Relaxation rate of a kinetically constrained spin chain

In equilibrium the sites of an infinite chain independently hold 0 or 1, with probabilities 1/3 and 2/3. Site i is redrawn at rate 1 in the surroundings 0·01, 0·10, 0·11, 1·00, 1·01, 1·11 (the dot is site i), and is frozen otherwise. Bound the generator's gap Δ.

All bounds are rounded outwards (lower ones down, upper ones up). The percentage width comes from the printed bounds.

Minus the generator is H = Σhᵢ, where hᵢ = g(1 − average over site i), and the rate g depends on the context, which is written with a dot for that site. A site with 11 on its right is always mobile, so that string can spread to free any site, and only constants are invariant.

On 2 free sites (in parentheses) between fixed ones, the nonzero blocks of H are
0(00,01,10,11)01: [[2,−2,0,0], [−1,3,0,−2], [0,0,2,−2], [0,−1,−1,2]]/3, characteristic polynomial x(x − 1)(3x² − 6x + 2), eigenvalues 0, (3 − √3)/3, 1, (3 + √3)/3
0(00,01,10,11)10 (and 2 more with this spectrum): [[4,−2,−2,0], [−1,3,0,−2], [−1,0,1,0], [0,−1,0,1]]/3, characteristic polynomial x(x − 1)(3x² − 6x + 1), eigenvalues 0, (3 − √6)/3, 1, (3 + √6)/3
0(00,01,10,11)11 (and 1 more with this spectrum): [[4,−2,−2,0], [−1,3,0,−2], [−1,0,3,−2], [0,−1,−1,2]]/3, eigenvalues 0, 1 (×2), 2
0(01,10,11)00: [[2,0,−2], [0,2,−2], [−1,−1,2]]/3, eigenvalues 0, 2/3, 4/3
1(00,10,11)00: [[2,−2,0], [−1,3,−2], [0,−1,1]]/3, characteristic polynomial x(9x² − 18x + 7), eigenvalues 0, (3 − √2)/3, (3 + √2)/3

On 3 free sites, the slowest blocks of H are
0(001,010,011,100,101,110,111)00: [[4,0,−2,0,−2,0,0], [0,4,−2,0,0,−2,0], [−1,−1,4,0,0,0,−2], [0,0,0,2,0,−2,0], [−1,0,0,0,1,0,0], [0,−1,0,−1,0,4,−2], [0,0,−1,0,0,−1,2]]/3, characteristic polynomial x(x − 1)(243x⁵ − 1458x⁴ + 3132x³ − 2880x² + 1044x − 104), eigenvalues 0, 0.156, 0.542, 1, 1.25, …
1(000,001,010,011,100,101,110,111)00: [[2,0,0,0,−2,0,0,0], [0,4,0,−2,0,−2,0,0], [0,0,2,−2,0,0,0,0], [0,−1,−1,4,0,0,0,−2], [−1,0,0,0,3,0,−2,0], [0,−1,0,0,0,1,0,0], [0,0,0,0,−1,0,3,−2], [0,0,0,−1,0,0,−1,2]]/3, characteristic polynomial x(x − 1)(243x⁶ − 1458x⁵ + 3267x⁴ − 3384x³ + 1638x² − 344x + 24), eigenvalues 0, 0.137, 0.302, 0.537, 1, …

A short certificate, checked exactly, is M = 0.1{h₁,h₂} + 0.25{h₂,h₃} + 0.4{h₃,h₄} + 0.25{h₄,h₅} + 0.15{h₁,h₃} + 0.6{h₂,h₄} + 0.25{h₃,h₅} + 0.4{h₁,h₄} + 0.6{h₂,h₅} + {h₁,h₅} + ΣᵢΣ_P aᵢ(P) Pᵢ ≥ 0, where h = ΣP, with one projector P for each context:
context | a₁, a₂, a₃, a₄, a₅ | 1 − Σa
0·01 | 0.1, 0, 0.4, 0.3, 0.13 | 0.07
0·10 | −0.1, 0, 0.35, 0.4, 0.28 | 0.07
0·11 | 0.15, 0.2, 0.1, 0.35, 0.13 | 0.07
1·00 | 0.05, 0.15, 0.3, 0.3, 0.13 | 0.07
1·01 | 0.18, −0.05, 0.4, 0.4, 0 | 0.07
1·11 | 0.05, 0.5, 0.4, 0, −0.02 | 0.07
The anticommutators have total weight 1 at each distance up to 4, as in H², and farther terms commute and have products ≥ 0. So the translates of M add up to at most H² − 0.07H, and Δ ≥ 0.07.

Upper bounds. A test function Σₓe^(ikx)uₓ gives Δ ≤ f/S, its Dirichlet form over its variance, per site. Below, [w] is 1 where the string w occurs and 0 elsewhere. For u = [010] at k = π, f sums probability × rate × |change|² over one direction of each move that contributes: 0(1→0)01 4/81 × 1/3 × 1; 0(1→0)10 4/81 × 1/3 × 1; 01(1→0)0 4/81 × 1/3 × 1; 01(1→0)11 16/243 × 1/3 × 1. S is the Fourier sum of the covariances at all distances, and both come from unrounded values. The best few distinct bounds from each length of string, with k the best multiple of π/2 or π/3 for each u:
u | mean | covariance at distance 0, 1, … | k | S | f | Δ ≤
[0] | 1/3 | 2/9 | 0 | 2/9 | 44/243 | 22/27
[01] | 2/9 | 14/81, −4/81 | π | 22/81 | 68/243 | 34/33
[11] | 4/9 | 20/81, 8/81 | 0 | 4/9 | 88/243 | 22/27
[010] | 2/27 | 50/729, −4/729, 8/729 | π | 74/729 | 52/729 | 26/37
[110] | 4/27 | 92/729, −16/729, −16/729 | π/2 | 124/729 | 104/729 | 26/31
[1010] | 4/81 | 308/6561, −16/6561, 56/6561, −16/6561 | π | 484/6561 | 428/6561 | 107/121
[00000] | 1/243 | 242/59049, 80/59049, 26/59049, 8/59049, … | 0 | 158/19683 | 16/2187 | 72/79
[000000] | 1/729 | 0.00137, 0.000455, 80/531441, 26/531441, … | 0 | 1444/531441 | 16/6561 | 324/361
Optimizing u on 2, 3, 7, 9 sites (2, 4, 64, 256 parameters, 0.4 s) gives Δ ≤ 0.797, 0.658, 0.579, 0.569 at k = 0, π, 7π/24, 0.

Lower bounds. Let εₘ be the least nonzero level of m consecutive terms with the worst fixed boundary. Terms more than 2 apart commute, so their products are ≥ 0, and ‖h‖ ≤ 1. Squaring the block and adding its translates, as Knabe did, then gives Δ ≥ (mεₘ − 2²)/(m − 2), which no length below makes positive. More flexibly, a semidefinite program makes Σᵢⱼhᵢhⱼ/(m − |i − j|) − γΣhᵢ/m + Y⊗1 − 1⊗Y ≥ 0 on the block, where Y acts on the excited states of m − 1 terms, within each class of strings that they connect. Over all translates Y cancels and only distant products are missing, so H² ≥ γH and Δ ≥ γ.
m | largest matrix | εₘ ≥ | that boundary | unknowns in Y | γ | seconds
3 | 8 | 0.1369 | 1…00 | 42 | fails (≈ −0.068) | 0.03
4 | 16 | 0.1378 | 1…00 | 217 | 0.0970 | 0.09
5 | 32 | 0.1342 | 1…00 | 945 | 0.100 | 0.4
6 | 64 | 0.1305 | 1…00 | 3937 | 0.100 | 13
7 | 128 | 0.1270 | 1…00 | – | not run | 0.07
8 | 256 | 0.1236 | 1…00 | – | not run | 0.3

What mattered at m = 5. Each version of that inequality is limited by a worst block state (uncertified), whose products at distance 0, 1, … add up to about the best γ, in units of its energy. With Y = 0 it has 2, 7, 44, 39, 8% of its energy on successive terms, whereas Y forces equal shares.
version | % of its energy in the leading contexts | products by distance | γ
Y = 0 | 1·00: 35, 0·10: 32, 1·11: 12, 1·01: 11, the rest: 10 | 1.000, −1.008, −0.115, 0.032, 0.0003 | none
no products beyond distance 2 | 1·00: 79, 1·11: 11, 0·10: 4, 0·11: 4, the rest: 2 | 1.0000, −0.8022, −0.1880 | 0.00981
full | 1·00: 93, 1·11: 3, 0·10: 3, 0·11: 1, the rest: <1 | 1.000, −0.893, −0.045, 0.037, 0.002 | 0.100

So 0.100 ≤ Δ ≤ 0.569, a width of 82% of the upper bound.